Checking a proposed bound for the Majorana–Hubbard model on a graph of eight sites and ten bonds

The γᵢ are Hermitian, with γᵢγⱼ + γⱼγᵢ = 2δᵢⱼ, and act on 16 states, of both fermion parities. A string is a Hermitian product such as iγ₁γ₂, and squares to 1. A bound on the lowest eigenvalue E₀ is claimed by adding the numbered lines. Is the proof sound, and is the claim true?
  (a) H = −iγ₁γ₂ − iγ₂γ₃ − iγ₂γ₄ − iγ₂γ₅ − iγ₃γ₄ − iγ₃γ₅ − iγ₃γ₆ − iγ₄γ₅ − iγ₄γ₇ − iγ₅γ₈ + γ₁γ₂γ₃γ₅ + γ₂γ₃γ₅γ₈ + γ₂γ₄γ₅γ₈
    (1) −iγ₁γ₂ − iγ₂γ₃ − iγ₂γ₄ − iγ₂γ₅ ≥ −2, as these anticommute
    (2) −iγ₃γ₄ + γ₁γ₂γ₃γ₅ − iγ₄γ₅ − iγ₃γ₆ + γ₂γ₃γ₅γ₈ ≥ −√5, as these anticommute
    (3) −iγ₃γ₅ − iγ₅γ₈ ≥ −√2, as these anticommute
    (4) −iγ₄γ₇ + γ₂γ₄γ₅γ₈ ≥ −√2, as these anticommute
    Claim: E₀ ≥ −2 − 2√2 − √5
  (b) H = −iγ₁γ₂ − iγ₂γ₃ − iγ₂γ₄ − iγ₂γ₅ − iγ₃γ₄ − iγ₃γ₅ − iγ₃γ₆ − iγ₄γ₅ − iγ₄γ₇ − iγ₅γ₈ + γ₂γ₃γ₄γ₅
    (1) −iγ₂γ₄ − iγ₃γ₅ + γ₂γ₃γ₄γ₅ ≥ −1, as the strings commute, and their product keeps the three terms from all being negative
    (2) −iγ₁γ₂ ≥ −1
    (3) −iγ₂γ₃ − iγ₃γ₄ − iγ₃γ₆ ≥ −√3, as these anticommute
    (4) −iγ₂γ₅ − iγ₄γ₅ − iγ₅γ₈ ≥ −√3, as these anticommute
    (5) −iγ₄γ₇ ≥ −1
    Claim: E₀ ≥ −3 − 2√3

Proved bounds are rounded outwards (lower ones down, upper ones up). Percentages come from the rounded numbers as printed.

(a) Line by line:
(1) (−iγ₁γ₂ − iγ₂γ₃ − iγ₂γ₄ − iγ₂γ₅)² = 4, so the minimum is −2.
(2) iγ₄γ₅ and iγ₃γ₆ commute, and leave the cross term 2(−iγ₄γ₅)(−iγ₃γ₆) = −2γ₃γ₄γ₅γ₆. The square is 5 − 2γ₃γ₄γ₅γ₆, so the minimum is −√7, not −√5.
(3) (−iγ₃γ₅ − iγ₅γ₈)² = 2, so the minimum is −√2.
(4) (−iγ₄γ₇ + γ₂γ₄γ₅γ₈)² = 2, so the minimum is −√2.
The left sides add up to H. With line (2) corrected, the argument proves only E₀ ≥ −2 − √7 − √2 − √2 = −2 − 2√2 − √7 ≥ −7.4742, against the claimed −2 − 2√2 − √5 ≈ −7.0645.

For an upper bound, start from the uniform mixture with iγ₁γ₃ = iγ₄γ₈ = −1, iγ₂γ₅ = 1. With c = cos θ and s = sin θ, U = exp(iθG/2) has U†PU = cP + i·sPG if P anticommutes with G. Apply U in turn for
  G = iγ₄γ₅, c₁ = 21/29, s₁ = −20/29
  G = γ₁γ₄γ₅γ₈, c₂ = 21/29, s₂ = −20/29
  G = iγ₂γ₄, c₃ = 4/5, s₃ = 3/5
  G = γ₂γ₅γ₇γ₈, c₄ = 40/41, s₄ = −9/41
Only products of the fixed strings have nonzero means in the starting state, so ⟨iγ₁γ₂⟩ = −s₂c₃c₄ = 640/1189, ⟨iγ₂γ₃⟩ = s₁s₂s₃c₄ = 9600/34481, ⟨iγ₂γ₄⟩ = −s₁c₂c₄ = 16800/34481, ⟨iγ₂γ₅⟩ = c₁c₂c₃ = 1764/4205, ⟨iγ₃γ₄⟩ = s₁s₂c₃ = 320/841, ⟨iγ₃γ₅⟩ = −c₁s₂c₄ = 16800/34481, ⟨iγ₃γ₆⟩ = 0, ⟨iγ₄γ₅⟩ = c₁c₂s₃c₄ = 10584/34481, ⟨iγ₄γ₇⟩ = −c₂s₄ = 189/1189, ⟨iγ₅γ₈⟩ = −s₁ = 20/29, ⟨γ₁γ₂γ₃γ₅⟩ = −c₁c₃ = −84/145, ⟨γ₂γ₃γ₅γ₈⟩ = s₂s₃c₄ = −480/1189, ⟨γ₂γ₄γ₅γ₈⟩ = −c₂c₄ = −840/1189. This gives ⟨H⟩ = −640/1189 − 9600/34481 − 16800/34481 − 1764/4205 − 320/841 − 16800/34481 − 10584/34481 − 189/1189 − 20/29 − 84/145 − 480/1189 − 840/1189 ≤ −5.4361. That does not contradict the claim.

On any set of mutually anticommuting strings P, Σ⟨P⟩² ≤ 1, because the operator Σ⟨P⟩P has the mean Σ⟨P⟩² and squares to that same number. These inequalities can be added with weights. The weighted sets
  3 × {iγ₁γ₂, iγ₂γ₃, iγ₂γ₄, iγ₂γ₅}
  1 × {iγ₂γ₃, iγ₃γ₄, iγ₃γ₅, iγ₃γ₆}
  1 × {iγ₂γ₄, iγ₃γ₄, iγ₄γ₅, iγ₄γ₇}
  5 × {iγ₂γ₅, iγ₃γ₅, iγ₄γ₅, iγ₅γ₈}
  2 × {iγ₂γ₄, iγ₃γ₄, iγ₄γ₅, γ₁γ₂γ₃γ₅, γ₂γ₃γ₅γ₈}
  4 × {iγ₃γ₄, iγ₃γ₆, γ₁γ₂γ₃γ₅, γ₂γ₃γ₅γ₈}
  2 × {iγ₁γ₂, iγ₂γ₃, γ₂γ₄γ₅γ₈}
  3 × {iγ₃γ₄, iγ₄γ₇, γ₂γ₄γ₅γ₈}
add up to 5⟨iγ₁γ₂⟩² + 6⟨iγ₂γ₃⟩² + 6⟨iγ₂γ₄⟩² + 8⟨iγ₂γ₅⟩² + 11⟨iγ₃γ₄⟩² + 6⟨iγ₃γ₅⟩² + 5⟨iγ₃γ₆⟩² + 8⟨iγ₄γ₅⟩² + 4⟨iγ₄γ₇⟩² + 5⟨iγ₅γ₈⟩² + 6⟨γ₁γ₂γ₃γ₅⟩² + 6⟨γ₂γ₃γ₅γ₈⟩² + 5⟨γ₂γ₄γ₅γ₈⟩² ≤ 21. By Cauchy–Schwarz, with each squared coupling divided by its coefficient in that sum,
  ⟨H⟩² ≤ 21·(1/5 + 1/6 + 1/6 + 1/8 + 1/11 + 1/6 + 1/5 + 1/8 + 1/4 + 1/5 + 1/6 + 1/6 + 1/5) = 2569/55,
so E₀ ≥ −6.8345. The claim is true, though its proof was not sound.

Hence −6.8345 ≤ E₀ ≤ −5.4361, a gap of 26% of the trial energy's depth below the spectrum's mean (at 0). Numerically (uncertified) E₀ ≈ −6.4398, so the upper bound has 72% of the slack.

(b) Line by line:
(1) (−iγ₂γ₄)(−iγ₃γ₅) = γ₂γ₃γ₄γ₅, so when the first two terms are negative the third is positive. The cheapest term to give up leaves −1.
(2) (−iγ₁γ₂)² = 1, so the minimum is −1.
(3) (−iγ₂γ₃ − iγ₃γ₄ − iγ₃γ₆)² = 3, so the minimum is −√3.
(4) (−iγ₂γ₅ − iγ₄γ₅ − iγ₅γ₈)² = 3, so the minimum is −√3.
(5) (−iγ₄γ₇)² = 1, so the minimum is −1.
The left sides add up to H. So the proof is sound, and E₀ ≥ −3 − 2√3 ≥ −6.4642.

For an upper bound, start from the uniform mixture with iγ₁γ₂ = iγ₃γ₄ = iγ₅γ₈ = 1. Apply U in turn for
  G = iγ₂γ₈, c₁ = 21/29, s₁ = 20/29
  G = iγ₂γ₄, c₂ = 4/5, s₂ = 3/5
  G = iγ₄γ₆, c₃ = 12/13, s₃ = 5/13
  G = iγ₄γ₈, c₄ = 24/25, s₄ = 7/25
Then ⟨iγ₁γ₂⟩ = c₁c₂ = 84/145, ⟨iγ₂γ₃⟩ = s₂ = 3/5, ⟨iγ₂γ₄⟩ = ⟨iγ₃γ₅⟩ = ⟨iγ₄γ₇⟩ = 0, ⟨iγ₂γ₅⟩ = s₁c₂ = 16/29, ⟨iγ₃γ₄⟩ = c₂c₃c₄ = 1152/1625, ⟨iγ₃γ₆⟩ = c₂s₃ = 4/13, ⟨iγ₄γ₅⟩ = s₁s₂c₃c₄ + c₁s₄ = 5367/9425, ⟨iγ₅γ₈⟩ = c₁c₄ − s₁s₂c₃s₄ = 5544/9425, ⟨γ₂γ₃γ₄γ₅⟩ = −s₁c₃c₄ − c₁s₂s₄ = −34533/47125. This gives ⟨H⟩ = −84/145 − 3/5 − 16/29 − 1152/1625 − 4/13 − 5367/9425 − 5544/9425 − 34533/47125 ≤ −4.6381.

Hence −6.4642 ≤ E₀ ≤ −4.6381, a gap of 39% of the trial energy's depth below the spectrum's mean (at 0). Numerically E₀ ≈ −5.4983, so the lower bound has 53% of the slack.